Temple's bound for H₁₂¹¹⁺ as a truncated tetrahedron

Nuclei 1–12 (charge 1) are 1.5 from the origin along the permutations of (3,1,1) with an even number of signs changed. They are held fixed. An electron in ℝ³, at distances r₁, …, r₁₂ from them, has H = −½Δ − 1/r₁ − … − 1/r₁₂ in atomic units. We enclose its ground energy E from a trial function's mean ⟨H⟩ and variance σ².

Bounds are rounded outwards (lower ones down, upper ones up), and gaps come from the printed numbers. Each basis's ⟨H⟩ and Eckart's numerator are rounded up, and ρ and Eckart's denominator down.

The point group Td makes all 12 sites equivalent. The distances, which the sums use unrounded, are
site | to 1–12 | others' charge/distance, summed | ⟨H⟩ in its 1s orbital
1 | 1.28 (×3), 2.22 (×4), 2.56 (×2), 2.86 (×2) | 5.63 | −5.62

The ground state has no node, so the group leaves it unchanged, and all trial functions below are invariant too. If ρ is at most the next level of that symmetry, then ⟨(H−E)(H−ρ)⟩ ≥ 0, so E ≥ ⟨H⟩ − σ²/(ρ − ⟨H⟩) once ⟨H⟩ < ρ. Birman–Schwinger with N Sturmian shells on each of the 12 sites and a bounded tail certifies these floors under the first three such levels:
N | lowest | second | third | time
2 | −11.2 | −9.17 | −8.99 | 40 ms
4 | −7.29 | −5.28 | −4.54 | 30 ms
6 | −7.10 | −4.81 | −3.76 | 50 ms
8 | −7.09 | −4.78 | −3.70 | 90 ms
12 | −7.08 | −4.78 | −3.69 | 0.5 s
19 | −7.075 | −4.770 | −3.687 | 9.0 s
So take ρ = −4.77.

As a first trial function u, add up
10e^(−0.8rᵢ²) + 6e^(−5rᵢ²) for i = 1–12.
With T = −½Δ and V = T − H, normalized u has ⟨T⟩ = 0.62, ⟨V⟩ = 7.37, ‖Tu‖² = 1.43, 2⟨Tu,Vu⟩ = 11.50 and ⟨V²⟩ = 56.85. So ⟨H⟩ is in [−6.75, −6.74] and σ² = ‖Hu‖² − ⟨H⟩² ≈ 1.43 − 11.50 + 56.85 − 45.54, from unrounded integrals, is at most 1.25, which gives E ≥ −6.75 − 1.25/1.97 ≥ −7.39.

Now give each site Gaussians with exponents 0.04×2.5ʲ, j = 0–31 for s, 1–10 for p, 1–6 for d and 2–4 for f, and keep their combinations of that symmetry; the interval integrals take 48 s. Temple uses the Ritz vector, and Lehmann's bound is Temple's maximized over the basis, which grows in j or in angular momentum, whichever gives the smaller σ². The split is the percentage of σ² within 0.1 of a site, from 0.1 to 1, and beyond 1 (uncertified).
basis | size | ⟨H⟩ | σ² ≤ | split | Temple | Lehmann | its gap/(−E)
s, j≤3 | 4 | −6.732 | 1.71 | 23/55/22 | −7.61 | −7.53 | 11%
sp, j≤3 | 10 | −7.012 | 0.806 | 39/48/13 | −7.38 | −7.34 | 4.6%
sp, j≤6 | 19 | −7.051 | 0.438 | 67/20/13 | −7.25 | −7.23 | 2.5%
sp, j≤10 | 31 | −7.0532 | 0.178 | 37/30/33 | −7.132 | −7.110 | 0.80%
spd, j≤10 | 49 | −7.0741 | 0.0631 | 94/3/3 | −7.102 | −7.095 | 0.30%
spd, j≤15 | 54 | −7.07413 | 0.00984 | 62/16/22 | −7.0785 | −7.0778 | 0.052%
spd, j≤20 | 59 | −7.074138 | 0.00450 | 18/34/48 | −7.07610 | −7.07489 | 0.011%
spdf, j≤20 | 71 | −7.074419 | 0.000842 | 77/14/9 | −7.07479 | −7.07475 | 0.0047%
spdf, j≤25 | 76 | −7.0744197 | 0.000276 | 30/43/27 | −7.074540 | −7.074501 | 0.0011%
spdf, j≤31 | 82 | −7.0744197 | 0.000220 | 13/54/33 | −7.074516 | −7.074474 | 0.00077%
In the last row Temple's bound is 0.000220/2.30 ≈ 9.6×10⁻⁵ under ⟨H⟩, and beats the Sturmian floor −7.075.

Raising the top exponent from 381 to 37253 divides σ² by 6.4 and lifts Temple's bound by 0.024, while the unrounded ⟨H⟩ moves by 6×10⁻⁶. In the row spd, j≤20, Lehmann's vector cuts Temple's error, measured from −7.0744197, 3.6-fold although only 97% of it is the wanted state; 3% is the last row's second Ritz state, at −4.77.

Leaving out some of the 82 functions moves the two unrounded bounds as follows:
left out | ⟨H⟩ rises by | Lehmann falls by
j>10 | 5.9×10⁻⁶ | 0.0049
exponents up to 0.1 | 4.5×10⁻⁶ | 4.5×10⁻⁶
p | 0.0029 | 0.011
d | 0.0034 | 0.00079
f | 0.00028 | 7.7×10⁻⁵

The second level's floor from N = 2, −9.17, is under E itself and can't serve as ρ. With ρ = −5.28 from N = 4, Temple's last gap would be 0.00012 in place of 9.6×10⁻⁵. Ignoring symmetry, ρ couldn't exceed the first excited level, about −6.184 (uncertified), which would widen the gap at least 2.5-fold. Lehmann's method with two levels under ρ = −3.69 gives E ≥ −7.074462. Its floor for the second level of this symmetry is no better than the Sturmian one, which, with the second Ritz value, puts that level in [−4.7700, −4.7686], which is [2.3044, 2.3059] above E. By Eckart's inequality, at most (⟨H⟩ − E)/(ρ − E) ≤ 4.3×10⁻⁵/2.30 ≤ 1.9×10⁻⁵ of the last Ritz vector's squared norm lies outside the true state. Altogether −7.074462 ≤ E ≤ −7.0744197.